Choosing N-representability conditions beyond P, Q and G: 6 electrons in 6 orbitals of the molecule C₂H₇BO (SMILES BCCO) with its C2–C3 bond stretched to 2.15 Å

The molecule C₂H₇BO (SMILES BCCO, with its heavy atoms numbered from the left), with its C2–C3 bond stretched from 1.53 to 2.15 Å. Bond lengths in Å: B–C2 1.57; B–H5 1.17. We keep 6 electrons in 6 localized RHF/6-31G orbitals, and freeze the other 26. Filled in the mean field: 1 = σ(B–C2), 2 = σ(B–H5), 3 = σ(C2–C3). Empty: 4 = σ*(C2–C3), 5 = σ*(B–C2), 6 = σ*(B–H5).

H = Σ h_pq E_pq + ½ Σ (pq|rs)(E_pq E_rs − δ_qr E_ps), where E_pq = a_p†a_q + b_p†b_q, and a and b annihilate up and down electrons. Our bounds are for this finite model, defined by these rounded integrals, with h_pq = h_qp, (pq|rs) = (qp|rs) = (rs|pq) and all others zero. Repulsion integrals under 10 were replaced by their mean field. All energies are in millihartree.
h11 = −2689, h22 = −2290, h33 = −2050, h44 = −1719, h55 = −1752, h66 = −1487, h12 = −78, h13 = −82, h14 = −46, h15 = 72, h16 = −51, h23 = −40, h24 = 19, h25 = −99, h26 = −104, h34 = −267, h35 = 53, h36 = −8, h45 = 37, h46 = −44, h56 = −98
(11|11) = 661, (11|22) = 334, (11|33) = 354, (11|44) = 374, (11|55) = 577, (11|66) = 361, (22|22) = 631, (22|33) = 206, (22|44) = 203, (22|55) = 357, (22|66) = 591, (33|33) = 508, (33|44) = 495, (33|55) = 331, (33|66) = 212, (44|44) = 521, (44|55) = 353, (44|66) = 211, (55|55) = 550, (55|66) = 381, (66|66) = 597
(13|13) = 19, (14|14) = 21, (15|15) = 129, (16|16) = 15, (25|25) = 19, (26|26) = 142, (34|34) = 156, (35|35) = 12, (45|45) = 17, (56|56) = 23
(11|15) = −53, (11|23) = 10, (11|25) = 31, (11|26) = 67, (11|34) = 117, (11|35) = −19, (11|46) = −13, (11|56) = 11, (22|15) = 68, (22|16) = 25, (22|24) = −19, (22|26) = −55, (22|34) = 27, (22|35) = −13, (22|36) = 15, (22|56) = 17, (33|13) = 25, (33|14) = 23, (33|15) = −72, (33|25) = 18, (33|26) = 17, (33|36) = −22, (33|56) = 12, (44|13) = 19, (44|14) = 19, (44|15) = −88, (44|24) = 11, (44|25) = 19, (44|26) = 19, (44|36) = −22, (44|56) = 11, (55|15) = −32, (55|25) = 21, (55|26) = 70, (55|34) = 109, (55|35) = −15, (55|46) = −14, (66|15) = 72, (66|16) = 18, (66|24) = −16, (66|26) = −53, (66|34) = 33, (66|35) = −15, (66|36) = 16, (66|56) = 10
(12|16) = 10, (12|25) = 11, (12|56) = 11, (13|14) = 19, (13|15) = −12, (13|45) = −14, (14|35) = −11, (14|45) = −16, (15|26) = 21, (15|34) = −45, (15|36) = 10, (16|25) = 10, (16|56) = 16, (25|56) = 16, (26|34) = 11, (26|56) = −10, (34|46) = −14, (35|45) = 13

How cheaply can we bound the energy E of the lowest singlet to within 0.3? The variational 2-RDM (two-electron reduced density matrix) lower bound, or bootstrap, is a semidefinite program. Its unknowns are the one- and two-body moments (expectation values), and it minimizes ⟨H⟩ under conditions that the true state meets. The moments that it finds, the minimizer, need not be those of any state. They can be taken real, and averaged over spin rotations. We start with the sum rules ⟨N⟩ = 6, ⟨E_pq N⟩ = 6⟨E_pq⟩ and ⟨S²⟩ = 0, and with ⟨O†O⟩ ≥ 0 for every O that removes two electrons (the P condition), adds two (Q) or moves one (G). At each step we try further conditions, going on to larger ones, up to a limit, if none gains much. We shortlist them by their results, and from that list keep the cheapest that meets the target, or else the cheapest that gains at least half as much as the best.

For orbital 1, say, α1 = a1†a1, β1 = b1†b1, α1′ = 1 − α1, n1 = E11, m1 = 2 − n1, S1 is its spin, and z1, s1 and d1 project on zero, single and double occupation. A configuration lists the number of electrons in each orbital. The upper bound comes from a truncated configuration-interaction (CI) trial state, here multireference CISD (up to two electrons moved from 222000 or 220200), at −8777.837. Its main configurations, with their weights rounded down, are 222000 94.6%, 220200 3.8%, 202002 0.66%, 022020 0.48%, 121110 0.19%, 112011 0.03%. We build several such states with the help of full CI, which is affordable here, and pick one with a small error. Full CI also guides the search, by showing how much is left to gain. Numbers are computed in floating point unless they are called proved. Proved bounds are rounded outwards. Unproved energies and gains can be off by 1 in their last digit, as we round them so that they add up. Working uses the printed numbers, an expectation value given without working uses the unrounded moments, and a 0 may be a small number rounded.

Step 1. P, Q and G give −8780.842, which leaves a gap of 3.005. We show a few of the moments, rounded, in units of 10⁻⁵. We mostly pick ones that differ a lot from the trial state's, or that a test below depends on.
moment | meaning | trial state | minimizer
d4 | σ*(C2–C3) doubly occupied | 3922 | 4050
z2 | σ(B–H5) empty | 703 | 782
m1m2 | holes in σ(B–C2) times holes in σ(B–H5) | 44 | 774
n4n6 | electrons in σ*(C2–C3) times electrons in σ*(B–H5) | 154 | 897
S1·S2 | spin correlation of σ(B–C2) and σ(B–H5) | −30 | −53
S1·S4 | spin correlation of σ(B–C2) and σ*(C2–C3) | 49 | 116
E51² | a pair from σ(B–C2) to σ*(B–C2) | −14233 | −15482
Against the trial state, the minimizer changes the terms of H that move no electrons by +3.86. Among the others, it saves most on moving a pair from σ(B–C2) to σ*(B–C2) (−1.61), then two electrons from σ(B–C2) and σ(C2–C3) to σ*(C2–C3) and σ*(B–C2) (−1.44), then a pair from σ(B–H5) to σ*(B–H5) (−0.94).
With K = n4 + n5 + n6 electrons excited, ⟨K(K − 1)⟩/⟨K⟩ would be 1 for double excitations alone. It is 1.04 in the trial state and 1.40 in the minimizer, whose excitations come in larger bunches.

Erdahl's T1 condition is ⟨O†O + OO†⟩ ≥ 0 for any sum O of products of three annihilators. The three-body terms cancel. T2 is like T1, but for products of a creator followed by two annihilators. The negative eigenvalues of the whole T1 matrix, over spin orbitals, add up to −5525 in those units, with most weight on products of the orbitals 145 (13%), 134 (10%), 236 (9%) and 345 (8%). Those of T2 add up to −28002, led by 3†15 (4%), 4†34 (4%), 5†15 (3%) and 5†34 (3%).

To find the numbered tests, we scan thousands of simple inequalities at the minimizer, and pick a few that it breaks, favouring short ones with a large estimated gain.

(1) The spin of σ(B–C2) can couple to σ*(C2–C3) only while that holds one electron, and S1·S4 is −¾ in a singlet and ¼ in a triplet. So S1·S4 ≤ ¼ s4.
⟨¼ s4 − S1·S4⟩ = ¼(175) − 116 ≈ −72, which is impossible. The trial state gives 12.5. Mixing in 72/84.5 ≈ 85% of the trial state would repair it, so alone it can close at most that much of the gap.

(2) X = β1′ + β2′ − α2′ takes integer values, so X(X − 1) ≥ 0.
⟨½X(X − 1)⟩ = ⟨α2′ − β1′α2′ + β1′β2′ − α2′β2′⟩ = 797 − 211 + 176 − 782 = −20, which is impossible. The trial state gives 10.8. So alone it can close at most 20/30.8 ≈ 65% of the gap.

T2′ extends T2 by letting each of its two squares add its own single annihilators, on any of the same orbitals, to O. Braces limit O to some orbitals. Three sets in braces give the orbitals for each of O's three factors. We can ask that a few orbitals have a positive reduced density matrix, with only the electron numbers and spins that the other orbitals can complete. Its higher moments are new unknowns, shared with any other condition on those orbitals.
A condition's cost is its number of Lagrange multipliers: one for an equation or inequality, and r(r + 1)/2 for each spin block with r rows, which makes 2034 for P, Q and G. Its least eigenvalue is that of its matrix at the current minimizer, in the moments' units, with a row for each distinct product of operators. Its gain is the rise in the bound when we add it and solve again. A density matrix has a row for each allowed state. Higher moments are chosen to make the least eigenvalue as large as possible, even where kept conditions share them.
To search for good orbitals for a type of condition, we estimate the gains of many choices, solve with up to three of the most promising, and list the best. Other candidates may just take the orbitals of a numbered test. In all we solve with 14 conditions, and list 8.
condition | cost | least eigenvalue | gain
(2) alone | 1 | – | 0.012
(1) alone | 1 | – | 0.054
(2) for every choice of orbitals | 30 | – | 0.013
(1) for every choice of orbitals | 30 | – | 0.094
density matrix of {1,4,5} | 105 | −11 | 0.303
density matrices of {1,3,4} and {1,4,5} | 210 | −11 | 0.427
T1 on {1,3,4,5} | 220 | −214 | 0.945
T2′ on {3,4,5}†{5}{1,4} | 231 | −126 | 0.248
We keep T1 on {1,3,4,5}, and the gap falls to 2.060.

Step 2. The unit is now 10⁻⁴.
moment | meaning | trial state | minimizer
d6 | σ*(B–H5) doubly occupied | 70 | 77
z2 | σ(B–H5) empty | 70 | 78
m1m2 | holes in σ(B–C2) times holes in σ(B–H5) | 4 | 73
m2n4 | holes in σ(B–H5) times electrons in σ*(C2–C3) | 14 | 142
E51E43 | electrons from σ(B–C2) to σ*(B–C2) and from σ(C2–C3) to σ*(C2–C3) | 749 | 861
⟨K(K − 1)⟩/⟨K⟩ is 1.43, against 1.04 in the trial state.

The negative eigenvalues of T1 add up to −485, led by 236 (9%), 145 (8%), 126 (7%) and 345 (7%). Those of T2 add up to −2331, led by 4†34 (4%), 1†26 (3%), 3†34 (3%) and 5†26 (3%).

(3) The spin of σ(B–H5) can't pair fully with σ(B–C2) and σ*(C2–C3) at once. They have spin j ≤ 1, and its product with a spin ½ is at least −(j + 1)/2. So S2·(S1 + S4) ≥ −s2.
⟨s2 + S1·S2 + S2·S4⟩ = 4 + (−5) + (−3) = −4, which is impossible. The trial state gives 3.

(4) W = S3·S6 − 3 S1·S6 vanishes unless σ*(B–H5) has an unpaired electron. If only orbital 3 has one too, W ≥ −¾, and if only 1 has, W ≥ −¾. If both have, W is −½ in the quartet and ½ ± ½√13 in the doublets. So, rounding down, W ≥ −(11/8) s6.
⟨(11/8) s6 + S3·S6 − 3 S1·S6⟩ = (11/8)(7) + (−5) − 3(6) ≈ −13.4, which is impossible. The trial state gives 9.7.

(5) This tests the amplitude for moving a pair from σ(B–C2) to σ(B–H5) with the T2 operators u = a1†a2a6, v = b2†b1a6 and w = b5†a6b6, writing (u,v) for ⟨u†v + vu†⟩.
(u,u) = ⟨α1′α2α6 + α1α2′α6′⟩ = ⟨α2′ − α1′α2′ + α1′α6 − α2′α6⟩ = 80 − 16 + 16 − 78 = 2
(v,v) = ⟨β1β2′α6 + β1′β2α6′⟩ = ⟨β1′ − β1′β2′ − β1′α6 + β2′α6⟩ = 75 − 16 − 20 + 77 = 116
(w,w) = ⟨β5′α6β6 + β5α6′β6′⟩ = ⟨β5 − β5α6 − β5β6 + α6β6⟩ = 73 − 17 − 15 + 77 = 118
(u,v) = ⟨a2†b2†b1a1⟩ = 25
(u,w) = ⟨−a1†b6†b5a2⟩ = 23
(v,w) = ⟨−b2†b6†b5b1⟩ = 1
For O = 6u − v − w, (O,O) = 36(2) + 116 + 118 − 12(25) − 12(23) + 2(1) = −268, which is impossible. The trial state gives 106.

We solve with 14 conditions, and list 8.
condition | cost | least eigenvalue | gain
(5) with any coefficients | 6 | −7.6 | 0.187
T1 on {2,5,6} | 37 | −4.7 | 0.129
density matrix of {1,2,4} | 105 | −0.67 | 0.045
density matrix of {1,3,6} | 105 | −0.57 | 0.022
(4) for every choice of orbitals | 120 | – | 0.017
T1 on {2,6}{1,2,5}{1,5,6} | 181 | −11 | 0.584
density matrices of {1,2,5} and {1,2,6} | 210 | −1.5 | 0.447
T2′ on {1,2,6}†{2}{5,6} | 231 | −6.1 | 0.117
We keep T1 on {2,6}{1,2,5}{1,5,6}, and the gap falls to 1.476.

Step 3.
moment | meaning | trial state | minimizer
m2m3 | holes in σ(B–H5) times holes in σ(C2–C3) | 13 | 142
m2n4 | holes in σ(B–H5) times electrons in σ*(C2–C3) | 14 | 147
m3n4 | holes in σ(C2–C3) times electrons in σ*(C2–C3) | 1589 | 1624
m3n6 | holes in σ(C2–C3) times electrons in σ*(B–H5) | 18 | 147
E41E53 | electrons from σ(B–C2) to σ*(C2–C3) and from σ(C2–C3) to σ*(B–C2) | 30 | 112
⟨K(K − 1)⟩/⟨K⟩ is 1.36, against 1.04 in the trial state.

The negative eigenvalues of T1 add up to −364, led by 236 (9%), 134 (9%), 145 (8%) and 346 (7%). Those of T2 add up to −1722, led by 4†34 (5%), 3†34 (4%), 1†34 (3%) and 4†26 (3%).

(6) This tests the amplitude for moving an electron from σ(C2–C3) to σ*(B–H5) with the T1 operators u = a3b3a4, v = a3a4b6, w = a1b1a4 and x = a3b3a6.
(u,u) = ⟨α3β3α4 + α3′β3′α4′⟩ = ⟨α4 + α3′β3′ − α3′α4 − β3′α4⟩ = 416 + 400 − 409 − 403 = 4
(v,v) = ⟨α3α4β6 + α3′α4′β6′⟩ = ⟨α3′ − α3′α4 − α3′β6 + α4β6⟩ = 414 − 409 − 37 + 37 = 5
(w,w) = ⟨α1β1α4 + α1′β1′α4′⟩ = ⟨α4 + α1′β1′ − α1′α4 − β1′α4⟩ = 416 + 57 − 16 − 20 = 437
(x,x) = ⟨α3β3α6 + α3′β3′α6′⟩ = ⟨α6 + α3′β3′ − α3′α6 − β3′α6⟩ = 79 + 400 − 36 − 37 = 406
(u,v) = ⟨b6†b3α3′ − b6†b3α4⟩ = 1 − 9 = −8
(u,w) = ⟨a3†b3†b1a1⟩ = 33
(u,x) = ⟨a6†a4 − a6†a4α3′ − a6†a4β3′⟩ = 33 − 26 − 31 = −24
(v,w) = ⟨−a3†b6†b1a1⟩ = −1
(v,x) = ⟨−a4†b6†b3a6⟩ = 0
(w,x) = 0
For O = 14u + 11v − w + x, (O,O) = 196(4) + 121(5) + 437 + 406 + 308(−8) − 28(33) + 28(−24) − 22(−1) + 22(0) − 2(0) = −1806, which is impossible. The trial state gives 754.

Doublet or quartet limits O to that spin.
We solve with 31 conditions, and list 12. From a long list like this one we also drop some at random, but never the best of all.
condition | cost | least eigenvalue | gain
(6) with any coefficients | 10 | −5.9 | 0.029
density matrix of {2,4} | 15 | −0.63 | 0.001
density matrix of {3,4,6} | 105 | −1.4 | 0.099
density matrices of {1,2,5} and {1,2,6} | 210 | −0.33 | 0.067
T1 on {2,3,4,6} | 220 | −13 | 0.150
quartet T2 on {1,3,6}†{2,3}{3,4,5,6} | 231 | −8.3 | 0.086
T2′ on {4,6}†{6}{2,3,4} | 231 | −9.0 | 0.040
T1 on {2,3}{4,6}{1,3,4} | 246 | −16 | 0.154
density matrices of {1,4,6}, {2,4,6} and {3,4,6} | 315 | −2.0 | 0.179
T2′ on {1,3,6}†{1,3}{4,6} | 606 | −11 | 0.076
T1 on {1,2,4,5,6} | 875 | −10 | 0.362
quartet T2 on {2,3,4,5,6}†{1,3,4,6}{2,3,4,6} | 1275 | −15 | 0.342
The last addition has cut the gain of the density matrices of {1,2,5} and {1,2,6} from 0.447 to 0.067. We keep T1 on {1,2,4,5,6}, and the gap falls to 1.114.

Step 4.
moment | meaning | trial state | minimizer
m2n4 | holes in σ(B–H5) times electrons in σ*(C2–C3) | 14 | 157
m3n6 | holes in σ(C2–C3) times electrons in σ*(B–H5) | 18 | 149
n4n6 | electrons in σ*(C2–C3) times electrons in σ*(B–H5) | 15 | 153
E63n4 | an electron from σ(C2–C3) to σ*(B–H5), times electrons in σ*(C2–C3) | 2 | 17
E51E43 | electrons from σ(B–C2) to σ*(B–C2) and from σ(C2–C3) to σ*(C2–C3) | 749 | 826
Against the trial state, the minimizer changes the terms of H that move no electrons by +2.43. Among the others, it saves most on moving two electrons from σ(B–C2) and σ(C2–C3) to σ*(C2–C3) and σ*(B–C2) (−0.74), then a pair from σ(B–H5) to σ*(B–H5) (−0.56), then two electrons from σ(B–C2) and σ(C2–C3) to σ*(B–C2) and σ*(B–H5) (−0.39).
⟨K(K − 1)⟩/⟨K⟩ is 1.37, against 1.04 in the trial state.

The negative eigenvalues of T1 add up to −239, led by 236 (10%), 346 (10%), 134 (9%) and 246 (8%). Those of T2 add up to −1221, led by 4†34 (7%), 3†34 (6%), 6†34 (3%) and 3†26 (3%).

(7) This tests the amplitude for moving an electron from σ(C2–C3) to σ*(B–H5) with the T2 operators u = b3†a3a4, v = b6†a3a4, w = b4†a4a6 and x = b1†a3a5.
(u,u) = ⟨α3β3′α4 + α3′β3α4′⟩ = ⟨α3′ − α3′β3′ − α3′α4 + β3′α4⟩ = 411 − 399 − 408 + 401 = 5
(v,v) = ⟨α3α4β6′ + α3′α4′β6⟩ = ⟨α4 − α3′α4 + α3′β6 − α4β6⟩ = 414 − 408 + 38 − 39 = 5
(w,w) = ⟨α4β4′α6 + α4′β4α6′⟩ = ⟨β4 − α4β4 + α4α6 − β4α6⟩ = 414 − 401 + 38 − 39 = 12
(x,x) = ⟨β1′α3α5 + β1α3′α5′⟩ = ⟨α3′ − β1′α3′ + β1′α5 − α3′α5⟩ = 411 − 19 + 57 − 12 = 437
(u,v) = ⟨b6†b3α3′ − b6†b3α4⟩ = 0 − 8 = −8
(u,w) = ⟨a6†b3†b4a3⟩ = −5
(u,x) = ⟨−a5†b3†b1a4⟩ = −42
(v,w) = ⟨a6†b6†b4a3⟩ = 1
(v,x) = ⟨−a5†b6†b1a4⟩ = −1
(w,x) = 0
For O = 9u + 6v + 2w + x, (O,O) = 81(5) + 36(5) + 4(12) + 437 + 108(−8) + 36(−5) + 18(−42) + 24(1) + 12(−1) + 4(0) = −718, which is impossible. The trial state gives 307.

(8) This tests the amplitude for moving an electron from σ(C2–C3) to σ*(B–H5) with the T1 operators u = a3b3a4, v = a3a4b6 and w = a3b4a6.
(u,u) = ⟨α3β3α4 + α3′β3′α4′⟩ = ⟨α4 + α3′β3′ − α3′α4 − β3′α4⟩ = 414 + 399 − 408 − 401 = 4
(v,v) = ⟨α3α4β6 + α3′α4′β6′⟩ = ⟨α3′ − α3′α4 − α3′β6 + α4β6⟩ = 411 − 408 − 38 + 39 = 4
(w,w) = ⟨α3β4α6 + α3′β4′α6′⟩ = ⟨α3′ − α3′β4 − α3′α6 + β4α6⟩ = 411 − 401 − 37 + 39 = 12
(u,v) = ⟨b6†b3α3′ − b6†b3α4⟩ = 0 − 8 = −8
(u,w) = ⟨a6†b4†b3a4⟩ = 8
(v,w) = ⟨−a4†b6†b4a6⟩ = −2
For O = 3u + 2v − w, (O,O) = 9(4) + 4(4) + 12 + 12(−8) − 6(8) − 4(−2) = −72, which is impossible. The trial state gives 54.

Three-positivity is ⟨O†O⟩ ≥ 0 for every O with terms of degree one and three, with the three-body moments as new unknowns.
We solve with 19 conditions, and list 11.
condition | cost | least eigenvalue | gain
T1 on {3}{4}{3,6} | 7 | −5.8 | 0.015
density matrices of {2,3,4}, {2,4,6} and {3,4,6} | 315 | −2.4 | 0.119
T1 on {4,6}{2,3,4}{1,2,3,6} | 480 | −16 | 0.129
T2 on {1,3,4,6}†{3,6}{4,5} | 664 | −7.2 | 0.045
density matrix of {2,3,4,6} | 860 | −1.1 | 0.235
T1 on {1,3,4,5,6} | 875 | −10 | 0.212
three-positivity on {3,4,6} | 1094 | −13 | 0.074
quartet T2 on {2,3,4,5,6}†{1,3,4,6}{2,3,4,6} | 1275 | −14 | 0.186
quartet T2 on {1,3,4,5,6}†{1,3,4,6}{2,3,4,6} | 1275 | −15 | 0.181
all of T1 | 2695 | −18 | 0.480
quartet T2 on {1,2,4,5,6}†{1,3,4,5,6}{2,3,4,5,6} | 2850 | −14 | 0.364
We keep all of T1, and the gap falls to 0.634.

Step 5.
moment | meaning | trial state | minimizer
m2m3 | holes in σ(B–H5) times holes in σ(C2–C3) | 13 | 126
m2n4 | holes in σ(B–H5) times electrons in σ*(C2–C3) | 14 | 132
n4n6 | electrons in σ*(C2–C3) times electrons in σ*(B–H5) | 15 | 131
E62² | a pair from σ(B–H5) to σ*(B–H5) | −1652 | −1687
E51E43 | electrons from σ(B–C2) to σ*(B–C2) and from σ(C2–C3) to σ*(C2–C3) | 749 | 812
⟨K(K − 1)⟩/⟨K⟩ is 1.31, against 1.04 in the trial state.

The negative eigenvalues of T2 add up to −247, led by 4†34 (16%), 3†34 (9%), 4†44 (8%) and 6†26 (8%).

We solve with 10 conditions, and list 7.
condition | cost | least eigenvalue | gain
density matrix of {1,2,4,6} | 860 | −0.59 | 0.074
three-positivity on {2,4,6} | 1094 | −13 | 0.037
density matrices of {1,2,4,6} and {2,3,4,6} | 1720 | −0.82 | 0.100
quartet T2 on {1,2,4,5,6}†{1,3,4,5,6}{2,3,4,5,6} | 2850 | −0.88 | 0.034
T2 on {1,2,3,4,5,6}†{1,4,5}{1,3,5,6} | 8745 | −3.3 | 0.085
T2′ on {1,2,3,5,6}†{1,3,5,6}{1,2,3,4,5} | 16513 | −6.3 | 0.256
three-positivity on {1,2,4,5,6} | 21330 | −17 | 0.139
We keep T2′ on {1,2,3,5,6}†{1,3,5,6}{1,2,3,4,5}, and the gap falls to 0.378.

We stop here, as the conditions have grown too costly.

These five additions cost 20484, and fall short of the target. Leaving out each addition in turn would lose 0.000, 0.000, 0.000, 0.031 and 0.256. For comparison, P, Q and G would leave 0.634 with all of T1 at a cost of 2695, or 0.234 with all of T2′ at a cost of 30201.

For the conditions that we kept, the Lagrange multipliers write H as a constant plus terms with nonnegative expectation values (a sum-of-squares certificate, too long to print). Rounding them and the trial state, checking in exact arithmetic and rounding the result outwards proves −8778.216 ≤ E ≤ −8777.837.
Evaluating the certificate in the trial state shows where the remaining gap is, rounded so as to add up: 0.053 in P, 0.023 in Q, 0.152 in G, 0.027 in all of T1 and 0.123 in T2′ on {1,2,3,5,6}†{1,3,5,6}{1,2,3,4,5}. The other conditions have under 0.001 each. Full CI gives −8778.041, so 0.204 of the gap is the trial state's own error.